Local energies for the Bose–Hubbard model on a graph of eight sites and 15 bonds

The bonds ⟨ij⟩ are 1–2, 1–3, 1–4, 2–5, 2–6, 3–4, 3–7, 3–8, 4–5, 4–6, 4–7, 4–8, 5–8, 6–7, 7–8. N bosons have H = −Σ t(bᵢ†bⱼ + bⱼ†bᵢ) + Σ U nᵢ(nᵢ − 1)/2. Enclose the lowest eigenvalue E₀ for
  (a) N = 2; t = 3 on 3–4, 4–7, 4–8, 2 on 1–2, 1–4, 2–5, 2–6, 4–5, 4–6 and 1 elsewhere; U = 1 on sites 2, 4, 6 on sites 1, 5, 6 and 12 elsewhere
  (b) N = 2; t = 1; U = 12

Bounds are rounded outwards (lower ones down, upper ones up). Percentages come from the rounded numbers as printed.

(a) Use the symmetric wavefunction ψ of the N positions, labelled by the sites' occupations. A hop from a site with n bosons then carries a factor n. No off-diagonal element is positive, so by Perron–Frobenius some ground state is nonnegative and has every symmetry. Up to the site permutations (1 5 6)(3 8 7) and (1 5)(3 8), the amplitudes (with their weights) are ψ₁ on 20000000 (3), ψ₂ on 11000000 (6), ψ₃ on 10100000 (6), ψ₄ on 10010000 (6), ψ₅ on 10001000 (6), ψ₆ on 10000010 (12), ψ₇ on 02000000 (1), ψ₈ on 01100000 (6), ψ₉ on 01010000 (2), ψ₁₀ on 00200000 (3), ψ₁₁ on 00110000 (6), ψ₁₂ on 00100010 (6), ψ₁₃ on 00020000 (1). The weight w counts the configurations that share an amplitude, times N!/Π nᵢ!. H is symmetric for the squared norm Σ wψ², and ⟨H⟩ = Σ wψ(Hψ)/Σ wψ². On the amplitudes, H acts as
  (Hψ)₁ = 6ψ₁ − 4ψ₂ − 2ψ₃ − 4ψ₄
  (Hψ)₂ = −2ψ₁ − 4ψ₅ − 2ψ₇ − ψ₈ − 2ψ₉
  (Hψ)₃ = −ψ₁ − 3ψ₄ − 2ψ₆ − 2ψ₈ − ψ₁₀ − 2ψ₁₁
  (Hψ)₄ = −2ψ₁ − 3ψ₃ − 4ψ₅ − 6ψ₆ − 2ψ₉ − ψ₁₁ − 2ψ₁₃
  (Hψ)₅ = −4ψ₂ − 4ψ₄ − 2ψ₆
  (Hψ)₆ = −ψ₃ − 3ψ₄ − ψ₅ − ψ₆ − 2ψ₈ − 2ψ₁₁ − ψ₁₂
  (Hψ)₇ = −12ψ₂ + ψ₇
  (Hψ)₈ = −ψ₂ − 2ψ₃ − 4ψ₆ − 2ψ₈ − 3ψ₉
  (Hψ)₉ = −6ψ₂ − 6ψ₄ − 9ψ₈
  (Hψ)₁₀ = −2ψ₃ + 12ψ₁₀ − 6ψ₁₁ − 4ψ₁₂
  (Hψ)₁₁ = −2ψ₃ − ψ₄ − 4ψ₆ − 3ψ₁₀ − 2ψ₁₁ − 6ψ₁₂ − 3ψ₁₃
  (Hψ)₁₂ = −2ψ₆ − 2ψ₁₀ − 6ψ₁₁ − 2ψ₁₂
  (Hψ)₁₃ = −12ψ₄ − 18ψ₁₁ + ψ₁₃
The row sums are −4, −11, −11, −20, −10, −11, −11, −12, −21, 0, −21, −12, −29, so E₀ ≥ −29 (Gershgorin).

For any positive ψ, the lowest level is a weighted average of the entry-by-entry ratios Hψ/ψ, as the overlap of ψ with that nonnegative ground state shows. So the least ratio is a lower bound (Barta), while ⟨H⟩ is an upper bound. ψ = (2, 2, 2, 3, 2, 2, 2, 2, 3, 2, 4, 3, 6) gives Hψ = (−12, −24, −29, −52, −24, −30, −22, −27, −48, −16, −65, −38, −102), with ratios of about −6, −12, −14.5, −17.33, −12, −15, −11, −13.5, −16, −8, −16.25, −12.67, −17. The least gives E₀ ≥ −52/3 ≥ −17.3334, and ⟨H⟩ = (−72 − 288 − 348 − 936 − 288 − 720 − 44 − 324 − 288 − 96 − 1560 − 684 − 612)/(12 + 24 + 24 + 54 + 24 + 48 + 4 + 24 + 18 + 12 + 96 + 54 + 36) = −626/43 ≤ −14.5581.

ψ = (3, 3, 5, 9, 4, 5, 3, 4, 7, 4, 11, 7, 19) gives Hψ = (−40, −46, −74, −130, −58, −78, −33, −62, −108, −56, −172, −98, −287), with ratios of about −13.33, −15.33, −14.8, −14.44, −14.5, −15.6, −11, −15.5, −15.43, −14, −15.64, −14, −15.11. The least gives E₀ ≥ −172/11 ≥ −15.6364, and ⟨H⟩ = (−360 − 828 − 2220 − 7020 − 1392 − 4680 − 99 − 1488 − 1512 − 672 − 11352 − 4116 − 5453)/(27 + 54 + 150 + 486 + 96 + 300 + 9 + 96 + 98 + 48 + 726 + 294 + 361) ≤ −15.0061.

Hence −15.6364 ≤ E₀ ≤ −15.0061, a gap of 4.2% of the trial energy's depth below the best unsymmetrized configuration (at 0). Numerically (uncertified) E₀ ≈ −15.0320, so the lower bound has 96% of the slack.

(b) Now
  (Hψ)₁ = 12ψ₁ − 2ψ₂ − 2ψ₃ − 2ψ₄
  (Hψ)₂ = −ψ₁ − 2ψ₅ − ψ₇ − ψ₈ − ψ₉
  (Hψ)₃ = −ψ₁ − ψ₄ − 2ψ₆ − ψ₈ − ψ₁₀ − ψ₁₁
  (Hψ)₄ = −ψ₁ − ψ₃ − 2ψ₅ − 2ψ₆ − ψ₉ − ψ₁₁ − ψ₁₃
  (Hψ)₅ = −2ψ₂ − 2ψ₄ − 2ψ₆
  (Hψ)₆ = −ψ₃ − ψ₄ − ψ₅ − ψ₆ − ψ₈ − ψ₁₁ − ψ₁₂
  (Hψ)₇ = −6ψ₂ + 12ψ₇
  (Hψ)₈ = −ψ₂ − ψ₃ − 2ψ₆ − 2ψ₈ − ψ₉
  (Hψ)₉ = −3ψ₂ − 3ψ₄ − 3ψ₈
  (Hψ)₁₀ = −2ψ₃ + 12ψ₁₀ − 2ψ₁₁ − 4ψ₁₂
  (Hψ)₁₁ = −ψ₃ − ψ₄ − 2ψ₆ − ψ₁₀ − 2ψ₁₁ − 2ψ₁₂ − ψ₁₃
  (Hψ)₁₂ = −2ψ₆ − 2ψ₁₀ − 2ψ₁₁ − 2ψ₁₂
  (Hψ)₁₃ = −6ψ₄ − 6ψ₁₁ + 12ψ₁₃
The row sums are 6, −6, −7, −9, −6, −7, 6, −7, −9, 4, −10, −8, 0, so E₀ ≥ −10.

ψ = (1, 2, 3, 4, 3, 4, 1, 3, 4, 2, 5, 4, 3) gives Hψ = (−6, −15, −23, −30, −20, −26, 0, −23, −27, −8, −38, −30, −18), with ratios of about −6, −7.5, −7.67, −7.5, −6.67, −6.5, 0, −7.67, −6.75, −4, −7.6, −7.5, −6. The least gives E₀ ≥ −23/3 ≥ −7.6667, and ⟨H⟩ = (−18 − 180 − 414 − 720 − 360 − 1248 − 414 − 216 − 48 − 1140 − 720 − 54)/(3 + 24 + 54 + 96 + 54 + 192 + 1 + 54 + 32 + 12 + 150 + 96 + 9) = −1844/259 ≤ −7.1196.

ψ = (3, 5, 7, 9, 6, 8, 2, 7, 9, 4, 12, 9, 7) gives Hψ = (−6, −33, −51, −66, −44, −58, −6, −51, −63, −26, −85, −66, −42), with ratios of about −2, −6.6, −7.29, −7.33, −7.33, −7.25, −3, −7.29, −7, −6.5, −7.08, −7.33, −6. The least gives E₀ ≥ −22/3 ≥ −7.3334, and ⟨H⟩ = (−54 − 990 − 2142 − 3564 − 1584 − 5568 − 12 − 2142 − 1134 − 312 − 6120 − 3564 − 294)/(27 + 150 + 294 + 486 + 216 + 768 + 4 + 294 + 162 + 48 + 864 + 486 + 49) = −3435/481 ≤ −7.1413.

Hence −7.3334 ≤ E₀ ≤ −7.1413, a gap of 2.7% of the trial energy's depth below the best unsymmetrized configuration (at 0). Numerically E₀ ≈ −7.1590, so the lower bound has 91% of the slack.